H₄³⁺ as two crossed pairs: a lower bound from the local energy of a combination of Slater functions

An electron moves around these fixed nuclei, with positions (x, y, z) in bohr:
  1: charge 1 at (2.5, 0, 3.01)
  2: charge 1 at (0, 2.5, −3.01)
  3: charge 1 at (0, −2.5, −3.01)
  4: charge 1 at (−2.5, 0, 3.01)
E is the ground-state energy. In atomic units, without the constant repulsion between the nuclei, H = −∇²/2 + V, where V is the sum over the nuclei of −(charge)/(distance from the nucleus). Write Δ for ∇².
A variational calculation with many Gaussians gives E ≈ −1.0306 (computed). The task is to prove a lower bound without a basis set.

Terms that are alike share a coefficient, and are written as sums:
  Σ is over all the nuclei
  Σ_K is over the pairs (1, 4) and (2, 3), 5.0 apart
  Σ_L is over the pairs (1, 2), (1, 3), (2, 4) and (3, 4), 7.0 apart
  Σ_T is over the triples (1, 2, 3), (2, 1, 4), (3, 1, 4) and (4, 2, 3)
Inside a sum, a, b and d are the electron's distances from the first, second and third nucleus. So |∇a| = 1 and Δa = 2/a, and c = ∇a·∇b is the cosine of the angle between the directions to the two nuclei. Also r² = x² + y² + z².

For a positive function P, which may have cusps but no kink across a surface, the local energy of φ = P is
  W = Hφ/φ = V − ΔP/(2P).
For any state ψ, integration by parts gives ⟨ψ|H − W|ψ⟩ = ∫|∇ψ − ψ∇φ/φ|²/2 ≥ 0, so E ≥ inf W (Barta's inequality). If P is a linear combination of fixed functions, W ≥ a given bound is one linear constraint on the coefficients for each point, so the best bound comes from linear programs, and needs no integrals. Only a few constraints are active. Adding a multiple of f to P changes W at the rate ((V − W)f − Δf/2)/P. The sum of these rates, weighted by the active constraints' Lagrange multipliers, is the rate at which the best bound starts to change, so it gives the coefficient's sign. The exception is an f that outgrows P far away, as a negative coefficient would then make P negative. Limits are for ε → 0⁺. Where W diverges, the constraint is that its leading coefficient is not negative, and the rates are those of that coefficient. The rates use the printed coefficients. Multipliers and optimized values are only computed. The multipliers add up to 1, apart from those where W diverges, and negligible ones are left out. “Proved” means that P > 0 and W ≥ the bound were verified for all configurations by interval arithmetic on boxes, with 1/r as a coordinate far away, and with each pole bounded through its coefficient. Proved bounds are rounded down, and the gaps and their percentages come from the bounds and E as printed.

Far away, W tends to −k²/2 if P falls off as exp(−kr), so the bound can only approach E if k ≤ √(−2E) ≈ 1.44. Start with equal orbitals on all the nuclei, P = Σ(exp(−1.2a)). At a nucleus, W has a pole with coefficient 1.2/P minus the charge. For one nucleus of each kind:
  nucleus 1: P ≈ 1.003, coefficient 0.196
No pole is negative, and E ≥ −1.44 is proved, which leaves a gap of 0.41 to the computed E. W is lowest at (0, 0, 0), 3.9 from nuclei 1, 2, 3 and 4, which is constraint (1).

Each new term comes from a scan of simple ones, with exponents and constants sized from the variational calculation. Every candidate in turn is added, with all the coefficients roughly optimized, and is set aside if that fails or makes them very large. One of the rest is picked by how close its bound comes to the computed E, with a penalty for a long formula. The other candidates shown are sampled afterwards, favouring those that gain, but leaving out any that beat it or nearly tie. Pairs of the candidates shown are tried too, though some may be skipped. A pair is kept only if it looks clearly better than those tried that include the term picked and have no tiny coefficient. The search also tries dropping a term that it added earlier. These tries are reported only when they are adopted.

Round 1. About 50 candidates are tried for a term βf, including these:
  f = Σ(a³ exp(−1.2a)), Δf = Σ((12a − 9.6a² + 1.44a³) exp(−1.2a)). It outgrows P far away, so β ≥ 0.
  f = r² exp(−1.2√(5 + r²)), Δf = (6 + 1.44r⁴/(5 + r²) + 1.2r⁴/((5 + r²)√(5 + r²)) − 8.4r²/√(5 + r²)) exp(−1.2√(5 + r²)). It outgrows P far away, so β ≥ 0.
  f = r² exp(−1.2√(2 + r²)), Δf = (6 + 1.44r⁴/(2 + r²) + 1.2r⁴/((2 + r²)√(2 + r²)) − 8.4r²/√(2 + r²)) exp(−1.2√(2 + r²)). It outgrows P far away, so β ≥ 0.
  f = Σ_T(exp(−0.4a − 0.4b − 0.4d)).
  f = Σ_K(exp(−a − b)), Δf = Σ_K((−2/a − 2/b + 2 + 2c) exp(−a − b)).
With all the coefficients optimized again:
  f | rate at (1) | best β | bound
  Σ(a³ exp(−1.2a)) | 32 | 0.029 | −1.24
  r² exp(−1.2√(5 + r²)) | −5.6 | no gain (meaning under about 1% of what is left to gain)
  r² exp(−1.2√(2 + r²)) | −15 | no gain
  Σ_T(exp(−0.4a − 0.4b − 0.4d)) | 0.64 | 7.8 | −1.12
  Σ_K(exp(−a − b)) | −0.0057 | −0.95 | −1.43
Keep Σ_T(exp(−0.4a − 0.4b − 0.4d)), so that P = Σ(exp(−1.2a)) + β Σ_T(exp(−0.4a − 0.4b − 0.4d)).
With β = 8, E ≥ −1.117 is proved, which leaves a gap of 0.086.
At the optimum, the active constraint is:
  (1) (1.4, 0, 3.7), 1.3 from nucleus 1: multiplier 1

Round 2. About 50 candidates are tried for a term γf, including these:
  f = Σ_K(exp(−0.96a − 0.24b) + exp(−0.24a − 0.96b)), Δf = Σ_K((−1.92/a − 0.48/b + 0.0576(17 + 8c)) exp(−0.96a − 0.24b) + (−0.48/a − 1.92/b + 0.0576(17 + 8c)) exp(−0.24a − 0.96b)).
  f = Σ_K(ab exp(−0.6a − 0.6b)), Δf = Σ_K((2a/b + 2b/a − 1.2a(2 + c) − 1.2b(2 + c) + 2c + 0.72ab(1 + c)) exp(−0.6a − 0.6b)). It outgrows P far away, so γ ≥ 0.
  f = Σ_T(abd exp(−0.4a − 0.4b − 0.4d)). It outgrows P far away, so γ ≥ 0.
  f = Σ_K(exp(−0.6a − 1.2b) + exp(−1.2a − 0.6b)), Δf = Σ_K((−1.2/a − 2.4/b + 1.8 + 1.44c) exp(−0.6a − 1.2b) + (−2.4/a − 1.2/b + 1.8 + 1.44c) exp(−1.2a − 0.6b)).
  f = exp(−2√(5 + r²)), Δf = (4r²/(5 + r²) + 2r²/((5 + r²)√(5 + r²)) − 6/√(5 + r²)) exp(−2√(5 + r²)).
  f = Σ_L((a − b) exp(−1.2a) + (b − a) exp(−1.2b)), Δf = Σ_L((2/a − 2/b − 4.8 + 2.4b/a + 1.44a − 1.44b + 2.4c) exp(−1.2a) + (−2/a + 2/b − 4.8 + 2.4a/b − 1.44a + 1.44b + 2.4c) exp(−1.2b)).
  f = Σ_K(exp(−0.6a − 0.6b)/(a + b)), Δf = Σ_K((−1.2/(a(a + b)) − 1.2/(b(a + b)) + 0.72(1 + c)/(a + b) − 2/(a(a + b)²) − 2/(b(a + b)²) + 2.4(1 + c)/(a + b)² + 4(1 + c)/(a + b)³) exp(−0.6a − 0.6b)).
With all the coefficients optimized again:
  f | rate at (1) | best γ | bound
  Σ_K(exp(−0.96a − 0.24b) + exp(−0.24a − 0.96b)) | 0.093 | 0.34 | −1.089
  Σ_K(ab exp(−0.6a − 0.6b)) | −0.019 | no gain
  Σ_T(abd exp(−0.4a − 0.4b − 0.4d)) | −0.41 | no gain
  Σ_K(exp(−0.6a − 1.2b) + exp(−1.2a − 0.6b)) | 0.033 | 1.0 | −1.100
  exp(−2√(5 + r²)) | −0.00040 | −4.9 | −1.114
  Σ_L((a − b) exp(−1.2a) + (b − a) exp(−1.2b)) | 0.17 | 0.024 | −1.114
  Σ_K(exp(−0.6a − 0.6b)/(a + b)) | 0.011 | 2.6 | −1.095
Keep Σ_K(exp(−0.96a − 0.24b) + exp(−0.24a − 0.96b)), so that P = Σ(exp(−1.2a)) + β Σ_T(exp(−0.4a − 0.4b − 0.4d)) + γ Σ_K(exp(−0.96a − 0.24b) + exp(−0.24a − 0.96b)).
With γ = 0.4 and β = 6, E ≥ −1.091 is proved, which leaves a gap of 0.060.
At the optimum, the active constraints are:
  (1) (2.9, 0.1, 1.8), 1.3 from nucleus 1: multiplier 0.89
  (2) (1, 0, 4), 1.8 from nucleus 1: multiplier 0.11

Round 3. So far k = 1.2. Try other values in P = Σ(exp(−ka)) + β Σ_T(exp(−ka/3 − kb/3 − kd/3)) + γ Σ_K(exp(−0.8ka − 0.2kb) + exp(−0.2ka − 0.8kb)), with k/3 rounded up to two digits, optimizing the coefficients for each:
  k = 1: −1.252
  k = 1.1: −1.076
  k = 1.2: −1.089
  k = 1.3: −1.143
  k = 1.4: −1.225
Keep k = 1.1, so that P = Σ(exp(−1.1a)) + β Σ_T(exp(−0.37a − 0.37b − 0.37d)) + γ Σ_K(exp(−0.22a − 0.88b) + exp(−0.88a − 0.22b)).
With γ = 0.9 and β = 2.5, E ≥ −1.076 is proved, which leaves a gap of 0.045.
At the optimum, the active constraints are:
  (1) (0, 2.31, −1.83), 1.2 from nucleus 2: multiplier 1
  (2) (ε, 2.5, −3.01), on nucleus 2: the coefficient of 1/ε in W, multiplier 0.033

Round 4. About 50 candidates are tried for a term δf, including these:
  f = Σ_L(ab exp(−a − b)), Δf = Σ_L((2a/b + 2b/a − 4a − 4b + 2c + 2ab − 2ac − 2bc + 2abc) exp(−a − b)).
  f = Σ_K(exp(−1.1b)/(2 + a) + exp(−1.1a)/(2 + b)), Δf = Σ_K((−2.2/(a(2 + b)) + 1.21/(2 + b) − 2/(b(2 + b)²) + 2.2c/(2 + b)² + 2/(2 + b)³) exp(−1.1a) + (−2.2/(b(2 + a)) + 1.21/(2 + a) − 2/(a(2 + a)²) + 2.2c/(2 + a)² + 2/(2 + a)³) exp(−1.1b)).
  f = Σ_K((a² − b²) exp(−2a) + (b² − a²) exp(−2b)), Δf = Σ_K((−12a + 4b²/a + 4a² − 4b² + 8bc) exp(−2a) + (4a²/b − 12b − 4a² + 8ac + 4b²) exp(−2b)).
  f = Σ_K(exp(−1.1a − 0.55b) + exp(−0.55a − 1.1b)), Δf = Σ_K((−2.2/a − 1.1/b + 0.3025(5 + 4c)) exp(−1.1a − 0.55b) + (−1.1/a − 2.2/b + 0.3025(5 + 4c)) exp(−0.55a − 1.1b)).
  f = Σ(a³ exp(−1.1a)), Δf = Σ((12a − 8.8a² + 1.21a³) exp(−1.1a)). It outgrows P far away, so δ ≥ 0.
  f = Σ_L((a − b)² exp(−0.55a − 0.55b)), Δf = Σ_L((4(a − b)/a − 1.1(a − b)²/a − 4(a − b)/b − 1.1(a − b)²/b + 4(1 − c) + 0.605(1 + c)(a − b)²) exp(−0.55a − 0.55b)).
  f = Σ_L(exp(−1.1b)/(5 + a) + exp(−1.1a)/(5 + b)), Δf = Σ_L((−2.2/(a(5 + b)) + 1.21/(5 + b) − 2/(b(5 + b)²) + 2.2c/(5 + b)² + 2/(5 + b)³) exp(−1.1a) + (−2.2/(b(5 + a)) + 1.21/(5 + a) − 2/(a(5 + a)²) + 2.2c/(5 + a)² + 2/(5 + a)³) exp(−1.1b)).
With all the coefficients optimized again:
  f | rates at (1), (2) | weighted sum | best δ | bound
  Σ_L(ab exp(−a − b)) | 0.00066, −0.0096 | 0.00034 | no gain
  Σ_K(exp(−1.1b)/(2 + a) + exp(−1.1a)/(2 + b)) | −0.0014, 0.0094 | −0.0011 | no gain
  Σ_K((a² − b²) exp(−2a) + (b² − a²) exp(−2b)) | 3.4, −18 | 2.8 | 0.00071 | −1.074
  Σ_K(exp(−1.1a − 0.55b) + exp(−0.55a − 1.1b)) | −0.0050, 0.0032 | −0.0049 | −0.50 | −1.074
  Σ(a³ exp(−1.1a)) | −2.1, −0.59 | −2.1 | no gain
  Σ_L((a − b)² exp(−0.55a − 0.55b)) | 0.59, −0.25 | 0.58 | 0.037 | −1.057
  Σ_L(exp(−1.1b)/(5 + a) + exp(−1.1a)/(5 + b)) | 0.0092, 0.011 | 0.0096 | 5.0 | −1.050
Keep Σ_L(exp(−1.1b)/(5 + a) + exp(−1.1a)/(5 + b)), so that P = Σ(exp(−1.1a)) + β Σ_T(exp(−0.37a − 0.37b − 0.37d)) + γ Σ_K(exp(−0.22a − 0.88b) + exp(−0.88a − 0.22b)) + δ Σ_L(exp(−1.1b)/(5 + a) + exp(−1.1a)/(5 + b)).
With δ = 5, γ = 1.4 and β = 4.3, E ≥ −1.0509 is proved, which leaves a gap of 0.020.
At the optimum, the active constraints are:
  (1) (0, 0, 3), 2.5 from nuclei 1 and 4: multiplier 0.38
  (2) (1.8, 0, 1.7), 1.5 from nucleus 1: multiplier 0.34
  (3) (0, 2.8, −3.2), 0.36 from nucleus 2: multiplier 0.28

Round 5. About 45 candidates are tried for a term ηf, including these:
  f = z² exp(−1.1√(5 + r²))/(5 + r²), Δf = (2/(5 + r²) − 7.7z²/((5 + r²)√(5 + r²)) − 14z²/(5 + r²)² + 1.21r²z²/(5 + r²)² + 5.5r²z²/((5 + r²)²√(5 + r²)) + 8r²z²/(5 + r²)³) exp(−1.1√(5 + r²)).
  f = Σ_L((a + b)² exp(−0.55a − 0.55b)), Δf = Σ_L((4(a + b)/a − 1.1(a + b)²/a + 4(a + b)/b − 1.1(a + b)²/b + 4(1 + c) − 4.4(1 + c)(a + b) + 0.605(1 + c)(a + b)²) exp(−0.55a − 0.55b)). It outgrows P far away, so η ≥ 0.
  f = Σ_K(ab exp(−a − b)), Δf = Σ_K((2a/b + 2b/a − 4a − 4b + 2c + 2ab − 2ac − 2bc + 2abc) exp(−a − b)).
  f = Σ_L((a² − b²) exp(−2a) + (b² − a²) exp(−2b)), Δf = Σ_L((−12a + 4b²/a + 4a² − 4b² + 8bc) exp(−2a) + (4a²/b − 12b − 4a² + 8ac + 4b²) exp(−2b)).
  f = Σ_L(exp(−0.55a − 0.55b)), Δf = Σ_L((−1.1/a − 1.1/b + 0.605(1 + c)) exp(−0.55a − 0.55b)).
With all the coefficients optimized again:
  f | rates at (1), (2), (3) | weighted sum | best η | bound
  z² exp(−1.1√(5 + r²))/(5 + r²) | 0.0058, 0.0023, −0.0031 | 0.0021 | 0.79 | −1.0494
  Σ_L((a + b)² exp(−0.55a − 0.55b)) | 0.17, −0.11, −2.0 | −0.53 | no gain
  Σ_K(ab exp(−a − b)) | 0.043, 0.0026, −0.016 | 0.013 | 1.1 | −1.0471
  Σ_L((a² − b²) exp(−2a) + (b² − a²) exp(−2b)) | 2.6, 7.1, −56 | −12 | −0.00085 | −1.0476
  Σ_L(exp(−0.55a − 0.55b)) | −0.0026, 0.0096, −0.024 | −0.0044 | −1.2 | −1.0485
Keep Σ_K(ab exp(−a − b)), so that P = Σ(exp(−1.1a)) + β Σ_T(exp(−0.37a − 0.37b − 0.37d)) + γ Σ_K(exp(−0.22a − 0.88b) + exp(−0.88a − 0.22b)) + δ Σ_L(exp(−1.1b)/(5 + a) + exp(−1.1a)/(5 + b)) + η Σ_K(ab exp(−a − b)).
With η = 1, δ = 9, γ = 1.5 and β = 5, E ≥ −1.0474 is proved, which leaves a gap of 0.017.
At the optimum, the active constraints are:
  (1) (0, 1.3, −1.9), 1.6 from nucleus 2: multiplier 0.626
  (2) (2.4, 0, 3.5), 0.50 from nucleus 1: multiplier 0.37
  (3) (0, 1.3, −3), 1.2 from nucleus 2: multiplier 0.004

Round 6. About 45 candidates are tried for a term ζf, including these:
  f = Σ_K(exp(−0.55a − 0.55b)), Δf = Σ_K((−1.1/a − 1.1/b + 0.605(1 + c)) exp(−0.55a − 0.55b)).
  f = Σ_K((a − b)² exp(−0.55a − 0.55b)), Δf = Σ_K((4(a − b)/a − 1.1(a − b)²/a − 4(a − b)/b − 1.1(a − b)²/b + 4(1 − c) + 0.605(1 + c)(a − b)²) exp(−0.55a − 0.55b)).
  f = Σ_L(exp(−0.22a − 0.88b) + exp(−0.88a − 0.22b)), Δf = Σ_L((−0.44/a − 1.76/b + 0.0484(17 + 8c)) exp(−0.22a − 0.88b) + (−1.76/a − 0.44/b + 0.0484(17 + 8c)) exp(−0.88a − 0.22b)).
  f = Σ_K(ab exp(−0.55a − 0.55b)), Δf = Σ_K((2a/b + 2b/a − 1.1a(2 + c) − 1.1b(2 + c) + 2c + 0.605ab(1 + c)) exp(−0.55a − 0.55b)). It outgrows P far away, so ζ ≥ 0.
  f = Σ_K(exp(−1.1b)/(5 + a) + exp(−1.1a)/(5 + b)), Δf = Σ_K((−2.2/(a(5 + b)) + 1.21/(5 + b) − 2/(b(5 + b)²) + 2.2c/(5 + b)² + 2/(5 + b)³) exp(−1.1a) + (−2.2/(b(5 + a)) + 1.21/(5 + a) − 2/(a(5 + a)²) + 2.2c/(5 + a)² + 2/(5 + a)³) exp(−1.1b)).
With all the coefficients optimized again:
  f | rates at (1), (2), (3) | weighted sum | best ζ | bound
  Σ_K(exp(−0.55a − 0.55b)) | 0.00694, −0.0133, 0.0132 | −0.00052 | −0.53 | −1.0469
  Σ_K((a − b)² exp(−0.55a − 0.55b)) | −0.027, 0.11, 0.036 | 0.024 | 0.033 | −1.0468
  Σ_L(exp(−0.22a − 0.88b) + exp(−0.88a − 0.22b)) | 0.011, −0.035, −0.0042 | −0.0061 | −0.37 | −1.0461
  Σ_K(ab exp(−0.55a − 0.55b)) | −0.0061, −0.24, −0.083 | −0.093 | no gain
  Σ_K(exp(−1.1b)/(5 + a) + exp(−1.1a)/(5 + b)) | −0.0015, 0.0051, 0.0018 | 0.00096 | 8.9 | −1.0449
Keep Σ_K(exp(−1.1b)/(5 + a) + exp(−1.1a)/(5 + b)), so that P = Σ(exp(−1.1a)) + β Σ_T(exp(−0.37a − 0.37b − 0.37d)) + γ Σ_K(exp(−0.22a − 0.88b) + exp(−0.88a − 0.22b)) + δ Σ_L(exp(−1.1b)/(5 + a) + exp(−1.1a)/(5 + b)) + η Σ_K(ab exp(−a − b)) + ζ Σ_K(exp(−1.1b)/(5 + a) + exp(−1.1a)/(5 + b)).
With ζ = 9, η = 3, δ = 20, γ = 2 and β = 9.8, E ≥ −1.0453 is proved, which leaves a gap of 0.015.
At the optimum, the active constraints are:
  (1) (1.3, 1.8, −2.1), 1.7 from nucleus 2: multiplier 0.69
  (2) (2.6, 0, 3.6), 0.60 from nucleus 1: multiplier 0.31

Round 7. About 40 candidates are tried for a term κf, including these:
  f = r² exp(−1.1√(5 + r²)), Δf = (6 + 1.21r⁴/(5 + r²) + 1.1r⁴/((5 + r²)√(5 + r²)) − 7.7r²/√(5 + r²)) exp(−1.1√(5 + r²)). It outgrows P far away, so κ ≥ 0.
  f = exp(−2√(5 + r²)).
  f = Σ_K(exp(−0.55a − 0.55b)/(a + b)), Δf = Σ_K((−1.1/(a(a + b)) − 1.1/(b(a + b)) + 0.605(1 + c)/(a + b) − 2/(a(a + b)²) − 2/(b(a + b)²) + 2.2(1 + c)/(a + b)² + 4(1 + c)/(a + b)³) exp(−0.55a − 0.55b)).
  f = Σ_K((a + b) exp(−0.55a − 0.55b)), Δf = Σ_K((2/a − 1.1(a + b)/a + 2/b − 1.1(a + b)/b − 2.2(1 + c) + 0.605(1 + c)(a + b)) exp(−0.55a − 0.55b)). It outgrows P far away, so κ ≥ 0.
  f = Σ(a² exp(−1.1a)), Δf = Σ((6 − 6.6a + 1.21a²) exp(−1.1a)). It outgrows P far away, so κ ≥ 0.
  f = Σ_L(ab exp(−a − b)).
With all the coefficients optimized again:
  f | rates at (1), (2) | weighted sum | best κ | bound
  r² exp(−1.1√(5 + r²)) | 0.013, −0.026 | 0.00091 | no gain
  exp(−2√(5 + r²)) | −0.00028, −0.000033 | −0.00020 | −1.3 | −1.0446
  Σ_K(exp(−0.55a − 0.55b)/(a + b)) | −0.000084, −0.0010 | −0.00037 | −8.1 | −1.0439
  Σ_K((a + b) exp(−0.55a − 0.55b)) | 0.012, −0.041 | −0.0044 | no gain
  Σ(a² exp(−1.1a)) | 0.045, −0.30 | −0.062 | no gain
  Σ_L(ab exp(−a − b)) | 0.0012, −0.00075 | 0.00060 | 7.5 | −1.0412
Keep Σ_L(ab exp(−a − b)), so that P = Σ(exp(−1.1a)) + β Σ_T(exp(−0.37a − 0.37b − 0.37d)) + γ Σ_K(exp(−0.22a − 0.88b) + exp(−0.88a − 0.22b)) + δ Σ_L(exp(−1.1b)/(5 + a) + exp(−1.1a)/(5 + b)) + η Σ_K(ab exp(−a − b)) + ζ Σ_K(exp(−1.1b)/(5 + a) + exp(−1.1a)/(5 + b)) + κ Σ_L(ab exp(−a − b)).
With κ = 8, ζ = 15, η = 4.6, δ = 20, γ = 2.1 and β = 8.3, E ≥ −1.0415 is proved, which leaves a gap of 0.011.
At the optimum, the active constraints are:
  (1) (1.7, 1.6, 2.5), 1.9 from nucleus 1: multiplier 0.74
  (2) (2.63, 0, 3.33), 0.35 from nucleus 1: multiplier 0.16
  (3) (0, 1.8, −2.1), 1.1 from nucleus 2: multiplier 0.06
  (4) (2.6, 0, −2.6), 3.6 from nuclei 2 and 3: multiplier 0.04

Round 8. About 40 candidates are tried for a term νf, including these:
  f = Σ_L((a − b)² exp(−0.55a − 0.55b)).
  f = Σ_T((a + b + d) exp(−0.37a − 0.37b − 0.37d)).
  f = Σ_K((a − b)² exp(−0.55a − 0.55b)).
  f = Σ_L((a + b) exp(−0.55a − 0.55b)), Δf = Σ_L((2/a − 1.1(a + b)/a + 2/b − 1.1(a + b)/b − 2.2(1 + c) + 0.605(1 + c)(a + b)) exp(−0.55a − 0.55b)). It outgrows P far away, so ν ≥ 0.
With all the coefficients optimized again:
  f | rates at (1), (2), (3), (4) | weighted sum | best ν | bound
  Σ_L((a − b)² exp(−0.55a − 0.55b)) | 0.039, −0.14, 0.085, −0.030 | 0.010 | 0.15 | −1.0385
  Σ_T((a + b + d) exp(−0.37a − 0.37b − 0.37d)) | 0.022, −0.11, −0.016, 0.093 | 0.0014 | 0.57 | −1.0410
  Σ_K((a − b)² exp(−0.55a − 0.55b)) | 0.0059, 0.0047, 0.030, −0.066 | 0.0043 | 0.14 | −1.0407
  Σ_L((a + b) exp(−0.55a − 0.55b)) | 0.0146, −0.0796, −0.00996, 0.0523 | −0.00044 | no gain
Keep Σ_L((a − b)² exp(−0.55a − 0.55b)), so that P = Σ(exp(−1.1a)) + β Σ_T(exp(−0.37a − 0.37b − 0.37d)) + γ Σ_K(exp(−0.22a − 0.88b) + exp(−0.88a − 0.22b)) + δ Σ_L(exp(−1.1b)/(5 + a) + exp(−1.1a)/(5 + b)) + η Σ_K(ab exp(−a − b)) + ζ Σ_K(exp(−1.1b)/(5 + a) + exp(−1.1a)/(5 + b)) + κ Σ_L(ab exp(−a − b)) + ν Σ_L((a − b)² exp(−0.55a − 0.55b)).
With ν = 0.15, κ = 2, ζ = 16, η = 2.2, δ = −0.1, γ = −0.53 and β = 5.47, E ≥ −1.0387 is proved, which leaves a gap of 0.0081.

In all, P = Σ(exp(−1.1a)) + 5.47 Σ_T(exp(−0.37a − 0.37b − 0.37d)) − 0.53 Σ_K(exp(−0.22a − 0.88b) + exp(−0.88a − 0.22b)) − 0.1 Σ_L(exp(−1.1b)/(5 + a) + exp(−1.1a)/(5 + b)) + 2.2 Σ_K(ab exp(−a − b)) + 16 Σ_K(exp(−1.1b)/(5 + a) + exp(−1.1a)/(5 + b)) + 2 Σ_L(ab exp(−a − b)) + 0.15 Σ_L((a − b)² exp(−0.55a − 0.55b))
gives E ≥ −1.0387. The gap is 0.79% of the binding energy, −E.